A sum of squares for free fermions on a graph of six sites and twelve bonds

The c are fermion operators, and n = c†c. There are N particles. Enclose the lowest eigenvalue E₀ of
  (a) H = (c†₁c₂ + c†₁c₃ − 3c†₂c₃ − 3c†₂c₄ − 3c†₂c₅ − 3c†₂c₆ − 3c†₃c₄ − 3c†₃c₅ − 3c†₃c₆ + c†₄c₅ + c†₄c₆ + c†₅c₆ + h.c.); N = 3
  (b) H = −n₁ + 2n₂ + 2n₃ + (c†₁c₂ + c†₁c₃ − c†₂c₃ + c†₂c₄ + c†₂c₅ + c†₂c₆ + c†₃c₄ + c†₃c₅ + c†₃c₆ + c†₄c₅ + c†₄c₆ + c†₅c₆ + h.c.); N = 4

Bounds are rounded outwards (lower ones down, upper ones up). Unless stated otherwise, percentages come from the rounded numbers as printed.

(a) The aim is to write the energy as a constant plus squares A†A, whose means cannot be negative. H is unchanged by complex conjugation and the site permutations (4 5 6), (2 3) and (4 5). Average the ground state over the group that these generate, and write ≃ between operators that then have equal means. Then H ≃ 4c†₁c₂ − 6c†₂c₃ − 36c†₂c₄ + 6c†₄c₅. Take
  A₁ = c₁ + 8c₃ − 5c₄ − 4c₅ − 4c₆
    A₁†A₁ = n₁ + 64n₃ + 25n₄ + 16n₅ + 16n₆ + (8c†₁c₃ − 5c†₁c₄ − 4c†₁c₅ − 4c†₁c₆ − 40c†₃c₄ − 32c†₃c₅ − 32c†₃c₆ + 20c†₄c₅ + 20c†₄c₆ + 16c†₅c₆ + h.c.) ≃ n₁ + 64n₂ + 57n₄ + 16c†₁c₂ − 26c†₁c₄ − 208c†₂c₄ + 112c†₄c₅
  A₂ = c†₁ − 4c†₂ − 4c†₃ − 5c†₅ − 2c†₆
    A₂†A₂ = 62 − n₁ − 16n₂ − 16n₃ − 25n₅ − 4n₆ + (4c†₁c₂ + 4c†₁c₃ + 5c†₁c₅ + 2c†₁c₆ − 16c†₂c₃ − 20c†₂c₅ − 8c†₂c₆ − 20c†₃c₅ − 8c†₃c₆ − 10c†₅c₆ + h.c.) ≃ 62 − n₁ − 32n₂ − 29n₄ + 16c†₁c₂ + 14c†₁c₄ − 32c†₂c₃ − 112c†₂c₄ − 20c†₄c₅
  (Σn − 3) ≃ −3 + n₁ + 2n₂ + 3n₄, whose mean is 0
Let W = 3A₁†A₁ + 6A₂†A₂ + (Σn − 3), and compare it with the energy term by term:
operator | coefficient in W | in 36H
c†₁c₂ | 3·16 + 6·16 = 144 | 144
c†₂c₃ | 6·(−32) = −192 | −216
c†₂c₄ | 3·(−208) + 6·(−112) = −1296 | −1296
c†₄c₅ | 3·112 + 6·(−20) = 216 | 216
n₁ | 3 + 6·(−1) + 1 = −2 | 0
c†₁c₄ | 3·(−26) + 6·14 = 6 | 0
n₂ | 3·64 + 6·(−32) + 2 = 2 | 0
n₄ | 3·57 + 6·(−29) + 3 = 0 | 0
1 | 6·62 − 3 = 369 | 0
So 36H ≃ W − 369 + 2n₁ − 2n₂ − 6c†₁c₄ − 24c†₂c₃. As ⟨W⟩ ≥ 0 and products of n's have means in [0, 1] and the other terms in [−½, ½], E₀ ≥ (−369 − 2 − 3 − 12)/36 = −193/18 ≥ −10.7223.

For an upper bound, take the state (unnormalized; a ket lists its sites' occupations, and its own creation operators stand in the order of those sites):
  |100110⟩ − |100101⟩ + |100011⟩ − 4|010110⟩ + 4|010101⟩ − 4|010011⟩ − 4|001110⟩ + 4|001101⟩ − 4|001011⟩ − 7|000111⟩ on sites 1, 2, 3, 4, 5 and 6, with ⟨c†₁c₂⟩ = ⟨c†₁c₃⟩ = −3/37, ⟨c†₂c₃⟩ = 12/37, ⟨c†₂c₄⟩ = ⟨c†₂c₅⟩ = ⟨c†₂c₆⟩ = ⟨c†₃c₄⟩ = ⟨c†₃c₅⟩ = ⟨c†₃c₆⟩ = 7/37, ⟨c†₄c₅⟩ = ⟨c†₄c₆⟩ = ⟨c†₅c₆⟩ = −33/148
This gives 4·(−3/37) − 6·(12/37) − 36·(7/37) + 6·(−33/148) = −771/74 from the hopping. So ⟨H⟩ = −771/74 ≤ −10.4189.

Hence −10.7223 ≤ E₀ ≤ −10.4189, a gap of 2.9% of the energy that the trial state gains by hopping (10.419). Numerically (uncertified) E₀ ≈ −10.4199, so the lower bound has over 99% of the slack. Of the unrounded lower bound's slack in the ground state, in shares rounded to add up, the squares in turn hold 19%, under 1%, and the leftover terms 81%.

(b) Average as before. Then H ≃ −n₁ + 4n₂ + 4c†₁c₂ − 2c†₂c₃ + 12c†₂c₄ + 6c†₄c₅. Take
  A₁ = 3c₁ − 2c₂ + 18c₃ + 7c₄ + 7c₅ + 7c₆
    A₁†A₁ = 9n₁ + 4n₂ + 324n₃ + 49n₄ + 49n₅ + 49n₆ − (6c†₁c₂ − 54c†₁c₃ − 21c†₁c₄ − 21c†₁c₅ − 21c†₁c₆ + 36c†₂c₃ + 14c†₂c₄ + 14c†₂c₅ + 14c†₂c₆ − 126c†₃c₄ − 126c†₃c₅ − 126c†₃c₆ − 49c†₄c₅ − 49c†₄c₆ − 49c†₅c₆ + h.c.) ≃ 9n₁ + 328n₂ + 147n₄ + 96c†₁c₂ + 126c†₁c₄ − 72c†₂c₃ + 672c†₂c₄ + 294c†₄c₅
  A₂ = 6c†₁ − 4c†₂ − 4c†₃ + 9c†₄ − 3c†₆
    A₂†A₂ = 158 − 36n₁ − 16n₂ − 16n₃ − 81n₄ − 9n₆ + (24c†₁c₂ + 24c†₁c₃ − 54c†₁c₄ + 18c†₁c₆ − 16c†₂c₃ + 36c†₂c₄ − 12c†₂c₆ + 36c†₃c₄ − 12c†₃c₆ + 27c†₄c₆ + h.c.) ≃ 158 − 36n₁ − 32n₂ − 90n₄ + 96c†₁c₂ − 72c†₁c₄ − 32c†₂c₃ + 96c†₂c₄ + 54c†₄c₅
  (Σn − 4) ≃ −4 + n₁ + 2n₂ + 3n₄, whose mean is 0
Let W = A₁†A₁ + 2A₂†A₂ + 11(Σn − 4):
operator | in W | in 72H
c†₁c₂ | 96 + 2·96 = 288 | 288
c†₂c₃ | −72 + 2·(−32) = −136 | −144
c†₂c₄ | 672 + 2·96 = 864 | 864
c†₄c₅ | 294 + 2·54 = 402 | 432
n₁ | 9 + 2·(−36) + 11 = −52 | −72
n₂ | 328 + 2·(−32) + 11·2 = 286 | 288
c†₁c₄ | 126 + 2·(−72) = −18 | 0
n₄ | 147 + 2·(−90) + 11·3 = 0 | 0
1 | 2·158 + 11·(−4) = 272 | 0
So 72H ≃ W − 272 − 20n₁ + 2n₂ + 18c†₁c₄ − 8c†₂c₃ + 30c†₄c₅. Thus E₀ ≥ (−272 − 20 − 9 − 4 − 15)/72 = −40/9 ≥ −4.4445.

For an upper bound, take the state:
  3|110110⟩ − 3|110101⟩ + 3|110011⟩ + 3|101110⟩ − 3|101101⟩ + 3|101011⟩ − 6|100111⟩ + |010111⟩ + |001111⟩ on sites 1, 2, 3, 4, 5 and 6, with ⟨c†₁c₂⟩ = ⟨c†₁c₃⟩ = −3/46, ⟨c†₂c₃⟩ = ⟨n₂⟩ = ⟨n₃⟩ = 7/23, ⟨c†₂c₄⟩ = ⟨c†₂c₅⟩ = ⟨c†₂c₆⟩ = ⟨c†₃c₄⟩ = ⟨c†₃c₅⟩ = ⟨c†₃c₆⟩ = ⟨c†₄c₅⟩ = ⟨c†₄c₆⟩ = ⟨c†₅c₆⟩ = −9/46, ⟨n₁⟩ = 45/46
This gives 4·(−3/46) − 2·(7/23) + 18·(−9/46) = −101/23 from the hopping and −45/46 + 4·(7/23) = 11/46 from the site terms. So ⟨H⟩ = −191/46 ≤ −4.1521.

Hence −4.4445 ≤ E₀ ≤ −4.1521, a gap of 6.7% of the energy that the trial state gains by hopping (4.391). Numerically E₀ ≈ −4.1623, so the lower bound has 97% of the slack. The squares hold 1%, under 1%, and the leftover terms 99%.